Gap between bands 2 and 3 of a Dirac cone in a rectangular superlattice with plane group p2gg

In the infinite plane, H = σ·p + U + mσz with p = −i∇ and

U = 0
m = 0.3 − 1.5 C₁ − 2 C₂
C₁ = cos x cos y
C₂ = sin x sin 2y

The coordinates are the phases of the reciprocal basis vectors b₁ and b₂, the second anticlockwise of the first, and energies are in units of ħ|b₁| times the cone's velocity. Reciprocal vectors G = (h, j) have integer entries, and |G|² = h² + 1.5j². Number the bands in order as …, −1, 1, …, continuing from the bare cones. Bound Δ = min E₃(k) − max E₂(k).

Bounds, including those on ‖W‖ and |k| below, are rounded outwards (lower ones down, upper ones up). Percentages and bounds on Δ come from the printed numbers.

Subdivision bounds the two entries of W = U + mσz: −1.99 ≤ 0.3 − 1.5 C₁ − 2 C₂ ≤ 2.59 and −2.59 ≤ −0.3 + 1.5 C₁ + 2 C₂ ≤ 1.99. So ‖W‖ ≤ 2.59.

H has no lowest level, so a truncated matrix A gives no bound by itself. In the window |E| < 1.2, and for |k| ≤ 0.791, an omitted wave keeps a margin d = |G| − 0.791 − 2.59 − 1.2. If every d is positive, the omitted block of H − E has an inverse between ±1/d, even while W is being switched on. So by the Schur complement, with N states kept, bands 2 and 3 lie between levels N/2 + 2 and N/2 + 3 of A − R and the same levels of A + R, where R = Σ W|p⟩⟨p|W/d over the omitted states. A bound counts only if it falls inside the window. Where a coarse search puts the edges:

states | least d | E₂ at Γ, in A | certified | E₃ at Γ, in A | certified
18 | (√4 − 0.791) − 3.79 ≈ −2.581 | 0.57254 | no bound | 0.70407 | no bound
42 | (√9 − 0.791) − 3.79 ≈ −1.581 | 0.60369 | no bound | 0.71998 | no bound
102 | (√22 − 0.791) − 3.79 ≈ 0.109 | 0.71756 | not both in the window | 0.81100 | not both in the window
166 | (√33 − 0.791) − 3.79 ≈ 1.164 | 0.71356 | [0.699, 0.730] | 0.81073 | [0.795, 0.827]
266 | (√53.5 − 0.791) − 3.79 ≈ 2.733 | 0.71087 | [0.7102, 0.7115] | 0.80877 | [0.8080, 0.8095]

In A, E₂ is too low with 18 or 42 states and too high with 102 or 166 states, and E₃ is too low with 18 or 42 states and too high with 102 or 166 states. The lattice's symmetries, with the spin turned to match and time reversed for each reflection, leave 1/4 of the zone, a quadrilateral with corners Γ = (0, 0), X = (1/2, 0), Y = (0, 1/2) and S = (1/2, 1/2).

k | bare cones | E₂ | E₃
Γ | 1.000, 1.000 | [0.7102, 0.7115] | [0.8080, 0.8095]
X | 0.500, 1.323 | [0.4367, 0.4385] | [0.9697, 0.9709]
Y | 0.612, 1.173 | [0.4441, 0.4463] | [0.9871, 0.9888]
S | 0.791, 0.791 | [0.4713, 0.4732] | [0.9287, 0.9311]

A is affine in k. On a triangle, the top Ritz value of A + R in the centre's states up to band 2 is convex, and so greatest at a corner. Six triangles give E₂ ≤ 0.7520:

corners | top Ritz value there
Γ, (0, 1/4), (1/4, 1/4) | 0.7513, 0.6281, 0.5871
Γ, (1/4, 0), (1/4, 1/4) | 0.7520, 0.6244, 0.5866
(0, 1/4), Y, (1/4, 1/4) | 0.6158, 0.4665, 0.6084
(1/4, 0), X, (1/4, 1/4) | 0.6121, 0.4591, 0.6080
(1/4, 1/4), Y, S | 0.5858, 0.4992, 0.5363
(1/4, 1/4), X, S | 0.5843, 0.4930, 0.5400

For E₃, add to A − R a large multiple of the projector on the centre's states up to band 2. By its rank, the least eigenvalue is still at most the level that bounds E₃. That is concave, and so least at a corner. Six triangles give E₃ ≥ 0.7733:

corners | least eigenvalue there
Γ, (0, 1/4), (1/4, 1/4) | 0.7736, 0.8708, 0.8798
Γ, (1/4, 0), (1/4, 1/4) | 0.7733, 0.8657, 0.8817
(0, 1/4), Y, (1/4, 1/4) | 0.8808, 0.9690, 0.8614
(1/4, 0), X, (1/4, 1/4) | 0.8754, 0.9478, 0.8628
(1/4, 1/4), Y, S | 0.8823, 0.9346, 0.8650
(1/4, 1/4), X, S | 0.8804, 0.9217, 0.8681

Conversely, E₂ ≥ 0.7102 at Γ and E₃ ≤ 0.8095 there too, so Δ ≤ 0.0993. The slack is the distance to that, as a share of its size. Now bisect the worst cell repeatedly, each half keeping its parent's bound if that is better.

triangles | max E₂ ≤ | min E₃ ≥ | Δ ≥ | slack | time
6 + 6 | 0.7520 | 0.7733 | 0.0213 | 79% | 3.6 s
24 + 24 | 0.7117 | 0.8078 | 0.0961 | 3.2% | 14 s

So 0.0961 ≤ Δ ≤ 0.0993. Discarding the cells whose bounds rule them out puts the maximum within 0.05 of Γ and the minimum within 0.05 of Γ, up to symmetry.